Which operators carry a lower bound: 6 electrons in 5 orbitals of methyl hydroperoxide with its C–O2–O3–H7 dihedral at 0°

Methyl hydroperoxide (CH₄O₂, SMILES COO, with its heavy atoms numbered from the left), turned about its O2–O3 bond so that the dihedral C–O2–O3–H7 is 0° (from 180°). Bond lengths in Å: C–O2 1.40; O2–O3 1.43. We keep 6 electrons in 5 atom-centred combinations of RHF/cc-pVDZ orbitals, and freeze the other 20. They are 1 = sp(C→O2), 2 = sp(O2→C), 3 = sp(O2→O3), 4 = sp(O3→O2), 5 = p(O3).

Let a_p and b_p remove an up and a down electron from orbital p, and E_pq = a_p†a_q + b_p†b_q. Then H = Σ h_pq E_pq + ½ Σ (pq|rs) (E_pq E_rs − δ_qr E_ps) is defined by these rounded integrals, with h_pq = h_qp and (pq|rs) = (qp|rs) = (rs|pq). Any others are set to zero. That can drop small repulsion integrals, apart from their mean field, which we add to h. With that and the rounding, this H is only a model of the active space. Energies are in millihartree.
h11 = −2165, h22 = −3367, h33 = −3283, h44 = −3367, h55 = −3039, h12 = −534, h13 = −53, h14 = −28, h23 = −253, h24 = −74, h34 = −370
(11|11) = 754, (11|22) = 536, (11|33) = 412, (11|44) = 272, (11|55) = 247, (22|22) = 1070, (22|33) = 827, (22|44) = 393, (22|55) = 330, (33|33) = 952, (33|44) = 492, (33|55) = 393, (44|44) = 926, (44|55) = 750, (55|55) = 787
(12|12) = 17, (13|13) = 4, (23|23) = 80, (24|24) = 2, (34|34) = 14, (35|35) = 2, (45|45) = 54
(11|12) = 32, (11|13) = −12, (11|14) = −6, (11|23) = 2, (11|24) = 7, (22|12) = 20, (22|13) = 8, (22|14) = −3, (22|23) = 12, (22|24) = 11, (22|34) = −11, (33|12) = −6, (33|13) = 20, (33|14) = −2, (33|23) = 33, (33|24) = 9, (33|34) = 7, (44|12) = 4, (44|13) = 16, (44|14) = −9, (44|23) = 34, (44|24) = −7, (44|34) = 9, (55|12) = 4, (55|13) = 12, (55|14) = −5, (55|23) = 25, (55|24) = −8, (55|34) = −4
(12|13) = −2, (12|23) = 4, (12|34) = 2, (14|23) = 2, (23|24) = −4, (23|34) = 10

E₀ is the lowest energy of this finite-basis H for 6 electrons with total spin 0. ⟨H⟩ is linear in the moments γ_pq = ⟨E_pq⟩ and Γ(pq|rs) = ⟨E_pq E_rs⟩ − δ_qr γ_ps, the spin-free one- and two-electron reduced density matrices (RDMs). As H is real, we can take the state to be real, with γ_pq = γ_qp and Γ(pq|rs) = Γ(rs|pq) = Γ(qp|sr). Minimizing ⟨H⟩ over all values of the moments that meet a chosen set of necessary conditions is a semidefinite program, and gives a lower bound (the variational 2-RDM method, or bootstrap).

Our operators are the excitations E_pq, the triplet excitations M_pq = √6 b_p†a_q, the singlet pairs S_pq = b_q a_p + b_p a_q, the triplet pairs T_pq = √6 a_q a_p, the hole pairs S† and T†, and c_p = √2 a_p and c†. The square roots only clear fractions. Averaging a state over all directions of its spin leaves γ and Γ unchanged, so we always do so, for trial states too. Then γ and Γ determine the averages of our operators' products. Normal ordering gives
⟨M_pq†M_rs⟩ = 3δ_pr γ_qs − Γ(qp|rs) − 2Γ(qs|rp)
⟨S_pq†S_rs⟩ = Γ(pr|qs) + Γ(ps|qr)
⟨T_pq†T_rs⟩ = Γ(pr|qs) − Γ(ps|qr)
For holes, add 2δ_pq w_rs + 2δ_rs w_pq − δ_ps w_rq − δ_rq w_ps to each Γ(pq|rs), where w = δ − γ.

The N-representability conditions that we impose are:
- Sum rules, two for the number of electrons and one for the total spin: R = Σ γ_pp − 6, R_pq = Σ_r Γ(pq|rr) − 5γ_pq and V_pq = Σ_r Γ(pr|rq) + γ_pq are zero.
- Box bounds: 0 ≤ γ_pp ≤ 2, 0 ≤ Γ(pp|qq) ≤ 4, and any other γ is within ±1 and Γ within ±2.
- ⟨A†A⟩ ≥ 0 for each single operator A above.
- The square O†O has ⟨O†O⟩ ≥ 0 for every real combination O of the operators in a chosen basis, so that their moment matrix ⟨A†B⟩ is positive semidefinite. It has a block for each type of operator, and the constant 1 counts as type E. Complete blocks give the P (S, T), Q (S†, T†) and G (E, M) conditions.

This H is small enough to diagonalize, so we do that first. To make a trial state, we take the main kets of the exact lowest state, and optimize and round their amplitudes. This trial state, which we don't normalize, gives an upper bound. In its kets, pq creates the singlet pair a_p†b_q† + a_q†b_p†, and pp creates a_p†b_p†.
ψ = 200|22 34 55⟩ + 175|12 34 55⟩ + 165|22 44 55⟩ + 137|22 33 55⟩ + 132|12 33 55⟩ + 125|12 44 55⟩ + 103|11 34 55⟩ + 89|11 33 55⟩ + 66|11 44 55⟩ − 24|14 22 55⟩ − 19|13 22 55⟩ + 12|11 24 55⟩ + 10|11 23 55⟩ − 7|12 33 44⟩ + 7|14 23 55⟩ − 7|22 33 44⟩ − 7|23 44 55⟩ − 7|33 44 55⟩ − 5|11 33 44⟩ − 5|13 44 55⟩
Its energy is U ≈ −12635.518, and its correlation energy, counted from the determinant of its most occupied natural orbitals, is 54. The orbitals hold 0.73, 1.27, 0.99, 1.00 and 2.00 electrons, each rounded separately. By the gap we mean U minus the lower bound, and by a gain or loss a rise or fall of the lower bound. We also use E₀ to judge our progress and decide when to stop.

We start with all 111 operators in the basis. The bound is then −12637.053, and the gap is 1.535. Adding the T1 and T2 conditions as well, ⟨O†O + OO†⟩ ≥ 0 for every cubic O, would leave 0.154. The question is which of our operators the bound needs, if we let the gap grow to a limit of about 13. Choices are made before rounding, and ties or very near ties are broken arbitrarily. Gains, losses and computed bounds follow from the rounded gaps, so a very small gain or loss shows as zero. Moments, matrix entries, weights and other diagnostics are each rounded from unrounded values, so they can disagree in the last digits, or show as zero when small. Numbers are computed in floating point unless they are called proved. Proved bounds are rounded outwards, and the windows between them come from the printed numbers, as do percentages. By the minimizer we mean the optimal moments, taken near their analytic centre if they aren't unique.

Leaving aside the smallest blocks:
block | operators | gap without it | gap with no other block
E | 26 | 61.1 | 74.6
M | 25 | 3.87 | 147.8
S | 15 | 2.312 | 1452
S† | 15 | 4.28 | 726
T | 10 | 1.535 | 2035
T† | 10 | 1.791 | 1702

The dual solution is a certificate: it writes ⟨H⟩ as the bound plus nonnegative terms, such as weighted squares. A term's slack is its value in ψ, so the slacks add up to the gap and show where the bound, or ψ, falls short. In a tight certificate, an operator's square can therefore have a large weight only if the operator nearly annihilates ψ. A certificate's split into squares isn't unique, so squares that we quote in different places can come from different splits.

These are some of the certificate's main squares:
weight | operator | slack
571 | E22 + 0.37 E11 − 0.32 E21 − 1.52 + … | 0.32
366 | E11 + 0.57 E21 − 0.32 E12 − 0.69 + … | 0.21
141 | E33 − 0.83 E44 + 0.68 E43 − 0.67 E34 + … | 0.20
66 | M22 − 0.66 M21 + 0.46 M12 − 0.29 M33 + … | 0.22
38 | S34 − 0.74 S33 − 0.6 S44 + 0.29 S12 + … | 0.05
31 | M21 + 0.87 M11 − 0.54 M33 + 0.46 M34 + … | 0.12
18 | M43 − 0.89 M34 − 0.79 M44 + 0.63 M33 + … | 0.02
The operator E22 − 1.3 E21 takes an electron from the antibonding combination of sp(O2→C) and sp(C→O2), φ2 − 1.3φ1 (where φ_p is orbital p), which holds only 0.02 electrons. So its square averages to only 0.064 in ψ, against 2.0 for E22 alone.
The operator E11 − 0.8 E12 takes an electron from the antibonding combination of sp(C→O2) and sp(O2→C), φ1 − 0.8φ2, which holds only 0.02 electrons. So its square averages to only 0.054 in ψ, against 0.93 for E11 alone.
The operator E33 − E34 takes an electron from the antibonding combination of sp(O2→O3) and sp(O3→O2), φ3 − φ4, which holds only 0.04 electrons. So its square averages to only 0.13 in ψ, against 1.3 for E33 alone.

Losses from leaving out sum rules instead: the R_pp → 0.000; the other R_pq → 0.000; the spin rules → 0.054; all but R → 0.187.

We first remove the whole of blocks T, c and c†, which leaves a gap of 1.535. We then try removing each operator in turn, and drop E15, E25, E35, E45, E53, E54, E55, M13, M15, M25, M42, M51, M52, M55, S15, S25, S35, S45, S35†, T14†, T15†, T23†, T25†, T35† and T45†, which add little. That leaves a gap of 1.588. From here we remove one operator at a time. Removing an operator is like adding an infinite ε to its diagonal entry in the moment matrix. As ε grows, the bound falls at the rate Z, the operator's diagonal entry in the certificate's Gram matrix. But Z shrinks as other operators take over, at first over the range r = −Z/(dZ/dε). So Zr is a rough guide to the loss. It is usually too low, and far too low if the others can't take over fully. One extra solve gives Z and r for every operator, from the interior-point solver's Hessian on the central path at a barrier weight of gap/200. The first time, we try every removal by solving again. After that we try the four with the least Zr, five at random, and those that lost least when last tried. We take the one that loses least, and the tables show it with a random sample of the others that we tried.

Next we remove these, with the gap after each: T13† → 1.599; M32 → 1.616; S15† → 1.638; S14 → 1.652; S24 → 1.662; M54 → 1.676; M35 → 1.676; M45 → 1.676; M53 → 1.676; S23 → 1.695; M23 → 1.720; M31 → 1.755; M41 → 1.822.

With 53 operators left, the gap is 1.822. We try 10 removals, and show 6.
operator | Z | r | Zr | loss
E51 | 15 | 0.0022 | 0.033 | 0.098
M11 | 33 | 0.0013 | 0.043 | 0.050
M21 | 58 | 0.012 | 0.70 | 0.778
S11 | 5.7 | 0.0034 | 0.019 | 0.081
S55 | 0.048 | 1.7 | 0.082 | 0.086
S25† | 7.7 | 0.0027 | 0.021 | 0.100
We remove M11, which flips the spin in sp(C→O2).
The new minimizer has Γ(12|21) = 0.529 (0.524 in ψ; coefficient 17 in ⟨H⟩, counting every term with this moment). For A = M11, B = M22 and C = M24,
⟨A†A⟩ = 3γ11 − 3Γ(11|11) = 1.6212
⟨A†B⟩ = −Γ(11|22) − 2Γ(12|21) = −1.6072, ⟨B†B⟩ = 3γ22 − 3Γ(22|22) = 1.6096
⟨A†C⟩ = −Γ(11|24) − 2Γ(12|41) = 0.099, ⟨B†C⟩ = 3γ24 − 3Γ(22|24) = 0.038, ⟨C†C⟩ = 3γ44 − 2Γ(22|44) − Γ(24|42) = 1.01
So O = A + B − 0.13C has ⟨O†O⟩ = −0.0022, against 0.0060 in ψ.

With 52 operators left, the gap is 1.872. We try 16 removals, and show 8.
operator | Z | r | Zr | loss
E12 | 55 | 0.064 | 3.5 | 4.04
E51 | 20 | 0.0027 | 0.054 | 0.161
S11 | 6.2 | 0.0050 | 0.031 | 0.066
S13 | 0.51 | 0.21 | 0.11 | 0.161
S33† | 21 | 0.012 | 0.25 | 1.40
S45† | 65 | 0.00070 | 0.046 | 0.228
T24† | 2.5 | 0.48 | 1.2 | 0.676
T34† | 127 | 0.011 | 1.4 | 0.676
We remove S11, which takes a singlet pair from sp(C→O2). That makes the constant matter more: its loss rises from 1.46 to 2.43.
The new minimizer has Γ(13|14) = 0.015 (0.005 in ψ; coefficient 0 in ⟨H⟩) and Γ(11|11) = 0.1930 (0.1965 in ψ). For A = S11, B = S33, C = S12 and D = S34,
⟨A†A⟩ = 2Γ(11|11) = 0.3860
⟨A†B⟩ = 2Γ(13|13) = −0.0082, ⟨B†B⟩ = 2Γ(33|33) = 0.7090
⟨A†C⟩ = 2Γ(11|12) = 0.6411, ⟨B†C⟩ = 2Γ(13|23) = −0.0227, ⟨C†C⟩ = Γ(11|22) + Γ(12|21) = 1.0785
⟨A†D⟩ = 2Γ(13|14) = 0.0308, ⟨B†D⟩ = 2Γ(33|34) = 0.9415, ⟨C†D⟩ = Γ(13|24) + Γ(14|23) = 0.0162, ⟨D†D⟩ = Γ(33|44) + Γ(34|43) = 1.273
So O = A + 0.7B − 0.57C − 0.54D has ⟨O†O⟩ = −0.0043, against 0.0081 in ψ.

With 51 operators left, the gap is 1.938. We try 16 removals, and show 7.
operator | Z | r | Zr | loss
E33 | 200 | 0.0050 | 1.0 | 21.35
E51 | 25 | 0.0032 | 0.080 | 0.269
E52 | 42 | 0.0039 | 0.16 | 0.269
M14 | 0.46 | 0.10 | 0.046 | 0.085
S55 | 0.055 | 1.9 | 0.10 | 0.130
S13† | 5.9 | 0.013 | 0.077 | 0.290
S45† | 68 | 0.00065 | 0.044 | 0.258
We remove M14, which moves an electron from sp(O3→O2) to sp(C→O2) and flips its spin.

Next we remove S55, which leaves a gap of 2.137.

With 49 operators left, the gap is 2.137. We try 10 removals, and show 5.
operator | Z | r | Zr | loss
M22 | 95 | 0.064 | 6.1 | 3.43
M33 | 8.0 | 0.0037 | 0.030 | 0.078
S44 | 2.0 | 0.013 | 0.026 | 0.113
S14† | 5.6 | 0.015 | 0.084 | 0.201
S25† | 7.2 | 0.0029 | 0.021 | 0.221
We remove M33, which flips the spin in sp(O2→O3).
The new minimizer has Γ(33|34) = 0.4703 (0.4729 in ψ; coefficient 14 in ⟨H⟩) and Γ(33|44) = 0.640 (0.636 in ψ). For A = M34, B = M22, C = M33 and D = M12,
⟨A†A⟩ = 3γ44 − 2Γ(33|44) − Γ(34|43) = 1.0989
⟨A†B⟩ = −Γ(22|34) − 2Γ(23|42) = −0.0037, ⟨B†B⟩ = 3γ22 − 3Γ(22|22) = 1.6093
⟨A†C⟩ = 3γ34 − 3Γ(33|34) = 1.4462, ⟨B†C⟩ = −Γ(22|33) − 2Γ(23|32) = 0.0477, ⟨C†C⟩ = 3γ33 − 3Γ(33|33) = 1.9109
⟨A†D⟩ = −Γ(12|43) − 2Γ(13|42) = 0.0282, ⟨B†D⟩ = −3Γ(12|22) = −1.8732, ⟨C†D⟩ = −Γ(12|33) − 2Γ(13|32) = −0.0073, ⟨D†D⟩ = 3γ22 − 2Γ(11|22) − Γ(12|21) = 2.193
So O = A + 0.8B − 0.8C + 0.66D has ⟨O†O⟩ = −0.0070, against 0.019 in ψ.

With 48 operators left, the gap is 2.215. We try 10 removals, and show 7.
operator | Z | r | Zr | loss
E21 | 161 | 0.060 | 10 | 12.67
S44 | 2.0 | 0.013 | 0.026 | 0.095
S11† | 4.2 | 0.019 | 0.080 | 0.322
S14† | 5.9 | 0.015 | 0.089 | 0.210
S25† | 6.5 | 0.0032 | 0.021 | 0.189
S44† | 12 | 0.0077 | 0.092 | 107.5
S45† | 59 | 0.00061 | 0.036 | 0.189
We remove S44, which takes a singlet pair from sp(O3→O2). That makes M44 matter more: its loss rises from 1.31 to 5.09.
The new minimizer has Γ(23|24) = 0.022 (0.007 in ψ; coefficient −8 in ⟨H⟩) and Γ(24|24) = −0.015 (−0.004 in ψ; coefficient 2 in ⟨H⟩). For A = S44, B = S34, C = S12 and D = S22,
⟨A†A⟩ = 2Γ(44|44) = 0.7299
⟨A†B⟩ = 2Γ(34|44) = 0.9573, ⟨B†B⟩ = Γ(33|44) + Γ(34|43) = 1.2727
⟨A†C⟩ = 2Γ(14|24) = −0.0171, ⟨B†C⟩ = Γ(13|24) + Γ(14|23) = 0.0240, ⟨C†C⟩ = Γ(11|22) + Γ(12|21) = 1.080
⟨A†D⟩ = 2Γ(24|24) = −0.0308, ⟨B†D⟩ = 2Γ(23|24) = 0.0444, ⟨C†D⟩ = 2Γ(12|22) = 1.2481, ⟨D†D⟩ = 2Γ(22|22) = 1.475
So O = A − 0.76B − 0.7C + 0.6D has ⟨O†O⟩ = −0.0063, against 0.026 in ψ.

Next we remove these, with the gap after each: S25† → 2.485; S45† → 2.485.

With 45 operators left, the gap is 2.485. We try 9 removals, and show 5.
operator | Z | r | Zr | loss
E14 | 28 | 0.021 | 0.59 | 5.14
S11† | 3.3 | 0.021 | 0.069 | 0.177
S12† | 31 | 0.015 | 0.47 | 1.61
S14† | 5.8 | 0.014 | 0.081 | 0.187
T12† | 28 | 0.0023 | 0.064 | 0.313
We remove S11†, which puts a singlet pair into sp(C→O2).
The new minimizer has Γ(12|13) = −0.009 (−0.024 in ψ; coefficient −4 in ⟨H⟩) and Γ(12|31) = −0.080 (−0.092 in ψ; coefficient −4 in ⟨H⟩). For A = S23†, B = S12†, C = S11† and D = S13†,
⟨A†A⟩ = 2 − γ22 − γ33 + Γ(22|33) + Γ(23|32) = 0.322
⟨A†B⟩ = −γ13 + Γ(12|23) + Γ(13|22) = 0.0304, ⟨B†B⟩ = 2 − γ11 − γ22 + Γ(11|22) + Γ(12|21) = 1.074
⟨A†C⟩ = 2Γ(12|13) = −0.0189, ⟨B†C⟩ = −2γ12 + 2Γ(11|12) = −1.242, ⟨C†C⟩ = 4 − 4γ11 + 2Γ(11|11) = 1.448
⟨A†D⟩ = −γ12 + Γ(12|33) + Γ(13|32) = −0.4671, ⟨B†D⟩ = −γ23 + Γ(11|23) + Γ(12|31) = −0.068, ⟨C†D⟩ = −2γ13 + 2Γ(11|13) = 0.080, ⟨D†D⟩ = 2 − γ11 − γ33 + Γ(11|33) + Γ(13|31) = 0.683
So O = A − 0.8B − 0.7C + 0.7D has ⟨O†O⟩ = −0.016, against 0.016 in ψ.

Next we remove S24†, which leaves a gap of 2.786.

With 43 operators left, the gap is 2.786. We try 11 removals, and show 8.
operator | Z | r | Zr | loss
E31 | 19 | 0.021 | 0.40 | 12.55
E33 | 183 | 0.0065 | 1.2 | 81.6
E51 | 19 | 0.0063 | 0.12 | 0.30
E52 | 44 | 0.0043 | 0.19 | 0.30
S13† | 16 | 0.022 | 0.35 | 0.25
S14† | 2.5 | 0.053 | 0.13 | 0.47
T12† | 22 | 0.0027 | 0.059 | 0.55
T24† | 2.2 | 0.59 | 1.3 | 1.06
We remove S13†, which puts a singlet pair into sp(C→O2) and sp(O2→O3). That makes the constant matter more: its loss rises from 6.72 to 9.88.
The new minimizer has Γ(24|34) = 0.021 (0.027 in ψ; coefficient 0 in ⟨H⟩) and Γ(24|33) = 0.028 (0.039 in ψ; coefficient 18 in ⟨H⟩). For A = S23†, B = S44†, C = S13† and D = S34†,
⟨A†A⟩ = 2 − γ22 − γ33 + Γ(22|33) + Γ(23|32) = 0.322
⟨A†B⟩ = 2Γ(24|34) = 0.043, ⟨B†B⟩ = 4 − 4γ44 + 2Γ(44|44) = 0.714
⟨A†C⟩ = −γ12 + Γ(12|33) + Γ(13|32) = −0.469, ⟨B†C⟩ = 2Γ(14|34) = −0.045, ⟨C†C⟩ = 2 − γ11 − γ33 + Γ(11|33) + Γ(13|31) = 0.682
⟨A†D⟩ = −γ24 + Γ(23|34) + Γ(24|33) = −0.033, ⟨B†D⟩ = −2γ34 + 2Γ(34|44) = −0.949, ⟨C†D⟩ = −γ14 + Γ(13|34) + Γ(14|33) = −0.015, ⟨D†D⟩ = 2 − γ33 − γ44 + Γ(33|44) + Γ(34|43) = 1.277
So O = A + 0.8B + 0.7C + 0.6D has ⟨O†O⟩ = −0.029, against 0.016 in ψ.

Next we remove these, with the gap after each: E51 → 3.21; E52 → 3.21.

With 40 operators left, the gap is 3.21. We try 8 removals, and show 6.
operator | Z | r | Zr | loss
E42 | 18 | 0.039 | 0.70 | 5.47
S13 | 0.70 | 0.28 | 0.20 | 0.34
S14† | 1.1 | 0.15 | 0.17 | 0.33
S23† | 4.1 | 0.073 | 0.30 | 0.60
S44† | 8.2 | 0.010 | 0.082 | 107.2
T12† | 27 | 0.0032 | 0.086 | 0.47
We remove S14†, which puts a singlet pair into sp(C→O2) and sp(O3→O2). That makes the constant matter more: its loss rises from 9.71 to 13.13.
The new minimizer has Γ(24|34) = 0.015 (0.027 in ψ; coefficient 0 in ⟨H⟩) and γ14 = −0.059 (−0.053 in ψ; coefficient −56 in ⟨H⟩). For A = S44†, B = S34†, C = S23† and D = S14†,
⟨A†A⟩ = 4 − 4γ44 + 2Γ(44|44) = 0.712
⟨A†B⟩ = −2γ34 + 2Γ(34|44) = −0.9473, ⟨B†B⟩ = 2 − γ33 − γ44 + Γ(33|44) + Γ(34|43) = 1.280
⟨A†C⟩ = 2Γ(24|34) = 0.0308, ⟨B†C⟩ = −γ24 + Γ(23|34) + Γ(24|33) = −0.039, ⟨C†C⟩ = 2 − γ22 − γ33 + Γ(22|33) + Γ(23|32) = 0.324
⟨A†D⟩ = −2γ14 + 2Γ(14|44) = 0.076, ⟨B†D⟩ = −γ13 + Γ(13|44) + Γ(14|43) = −0.033, ⟨C†D⟩ = Γ(12|43) + Γ(13|42) = 0.407, ⟨D†D⟩ = 2 − γ11 − γ44 + Γ(11|44) + Γ(14|41) = 0.597
So O = A + 0.7B + 0.6C − 0.5D has ⟨O†O⟩ = −0.014, against 0.026 in ψ.

With 39 operators left, the gap is 3.54. We try 11 removals, and show 5.
operator | Z | r | Zr | loss
E22 | 614 | 0.0087 | 5.3 | 62.2
E42 | 18 | 0.044 | 0.79 | 6.06
S13 | 0.52 | 0.27 | 0.14 | 0.24
S55† | 131 | 0.035 | 4.6 | 110.9
T12† | 25 | 0.0075 | 0.19 | 0.62
We remove S13, which takes a singlet pair from sp(C→O2) and sp(O2→O3).

Next we remove these, with the gap after each: S23† → 4.07; S12 → 4.39; S22 → 4.41; S33 → 4.41; S34 → 4.41.

With 33 operators left, the gap is 4.41. We try 9 removals, and show 7.
operator | Z | r | Zr | loss
1 | 1538 | 0.00063 | 1.0 | 24.19
E24 | 38 | 0.035 | 1.3 | 16.85
E41 | 40 | 0.012 | 0.48 | 16.51
S34† | 7.3 | 0.037 | 0.27 | 1.60
S44† | 5.5 | 0.017 | 0.094 | 107.5
T12† | 13 | 0.010 | 0.13 | 0.28
T24† | 1.2 | 0.79 | 0.95 | 0.84
We remove T12†, which puts a triplet pair into sp(C→O2) and sp(O2→C). That makes the constant matter more: its loss rises from 24.19 to 35.9.
The new minimizer has Γ(13|24) = 0.040 (0.006 in ψ; coefficient 0 in ⟨H⟩). For A = T34†, B = T12† and C = T24†,
⟨A†A⟩ = 6 − 3γ33 − 3γ44 + Γ(33|44) − Γ(34|43) = 0.021
⟨A†B⟩ = Γ(13|24) − Γ(14|23) = 0.007, ⟨B†B⟩ = 6 − 3γ11 − 3γ22 + Γ(11|22) − Γ(12|21) = 0.003
⟨A†C⟩ = −3γ23 + Γ(23|44) − Γ(24|43) = −0.151, ⟨B†C⟩ = 3γ14 + Γ(12|24) − Γ(14|22) = 0.033, ⟨C†C⟩ = 6 − 3γ22 − 3γ44 + Γ(22|44) − Γ(24|42) = 1.11
So O = A − 0.9B + 0.2C has ⟨O†O⟩ = −0.017, against 0.0028 in ψ.

With 32 operators left, the gap is 4.69. We try 11 removals, and show 7.
operator | Z | r | Zr | loss
E31 | 42 | 0.046 | 1.9 | 29.3
E41 | 48 | 0.020 | 1.0 | 17.58
M21 | 45 | 0.041 | 1.8 | 15.03
S12† | 22 | 0.055 | 1.2 | 2.67
S44† | 5.4 | 0.012 | 0.065 | 107.3
T24† | 1.1 | 0.66 | 0.73 | 0.56
T34† | 56 | 0.023 | 1.3 | 0.56
We remove T24†, which puts a triplet pair into sp(O2→C) and sp(O3→O2). That makes the constant matter more: its loss rises from 35.9 to 54.5.

Next we remove T34†, which leaves a gap of 5.25.

With 30 operators left, the gap is 5.25. We try 11 removals, and show 5.
operator | Z | r | Zr | loss
E43 | 69 | 0.26 | 18 | 14.99
M24 | 1.1 | 0.77 | 0.85 | 1.63
S12† | 15 | 0.074 | 1.1 | 2.23
S33† | 10 | 0.092 | 0.92 | 5.85
S34† | 25 | 0.041 | 1.0 | 2.60
We remove M24, which moves an electron from sp(O3→O2) to sp(O2→C) and flips its spin.

Next we remove these, with the gap after each: S12† → 9.93; S22† → 11.15.

With 27 operators left, the gap is 11.15. We try 9 removals, and show 8.
operator | Z | r | Zr | loss
1 | 1764 | 0.0015 | 2.6 | 157.3
E33 | 289 | 0.019 | 5.5 | 307
E41 | 35 | 0.039 | 1.4 | 30.0
M43 | 24 | 0.16 | 3.8 | 7.76
M44 | 52 | 0.46 | 24 | 11.44
S33† | 2.8 | 0.075 | 0.21 | 4.26
S34† | 18 | 0.063 | 1.1 | 0.52
S44† | 21 | 0.040 | 0.84 | 107.3
We remove S34†, which puts a singlet pair into sp(O2→O3) and sp(O3→O2).

Every removal that we try now would take the gap past our limit, so we stop. A check of all the removals shows that the cheapest, of S33†, would raise it to 15.61. We end with these 26 operators, for which the bound is −12647.19 and the gap is 11.67:
Block E: all but E15, E25, E35, E45, E51, E52, E53, E54 and E55
Block M: M12, M21, M22, M34, M43, M44
Block S†: S33†, S44†, S55†

Losses don't add. Two operators that can stand in for each other lose more together than the sum, and two that need each other lose less. We try a random 40 of the 235 pairs that share an orbital or a block. These are the three that lose most relative to the sum, the two that lose least, and two more at random:
A | B | without A | without B | without both
E12 | E43 | 24.3 | 35.9 | 172.0
E12 | M21 | 24.3 | 25.2 | 210.7
E21 | E22 | 101.5 | 307 | 563
E24 | M21 | 42.2 | 25.2 | 54.2
E34 | M44 | 46.1 | 32.3 | 203.4
E34 | S44† | 46.1 | 106.8 | 192.3
M43 | M44 | 29.6 | 32.3 | 33.7

For comparison, a greedy search upwards from an empty basis picks these, with the gap after each: S22† and S33† → 2192; c1†, c2†, c3† and c4† → 1824; E11, E31 and E33 → 1537; E21 → 1436; E23 → 1320; E44 → 1228; E22 → 1081; E34 and E43 → 786; E24 → 650; the constant → 512; E12 → 367; S44† and S55† → 251.7; E41 → 203.8; E32 → 152.4; E13 → 96.6; S34† → 72.9; E42 → 56.8; E14 → 48.1.

The sum-of-squares certificate for the conditions that we chose, rounded to rational numbers and verified in exact arithmetic, proves E₀ ≥ −12647.19. These are some of its main squares:
weight | operator | slack
711 | E22 + 0.39 E11 − 0.33 E21 − 1.44 + … | 0.9
303 | E11 + 0.58 E21 − 0.32 E12 − 0.74 + … | 0.4
246 | E33 + 0.45 E43 − 0.42 E34 − 0.98 + … | 0.9
101 | E32 − 0.65 E31 + 0.61 E23 + 0.4 E42 + … | 2.9
86 | M22 − 0.97 M21 + 0.39 M12 + 0.2 M43 + … | 0.6
60 | M44 − 0.74 M43 + 0.64 M34 + 0.18 M21 + … | 0.8
The sum E11 + E22 counts the electrons in sp(C→O2) and sp(O2→C) together, and that number fluctuates much less than its parts: its variance is 0.0078 in ψ, against 0.39 for E11 alone.

With the trial state, we have proved −12647.19 ≤ E₀ ≤ −12635.51, a window of 11.68, or 22% of ψ's correlation energy. Our earlier diagonalization gave E₀ ≈ −12635.67, so the lower bound is off by 11.52 and the upper by 0.16.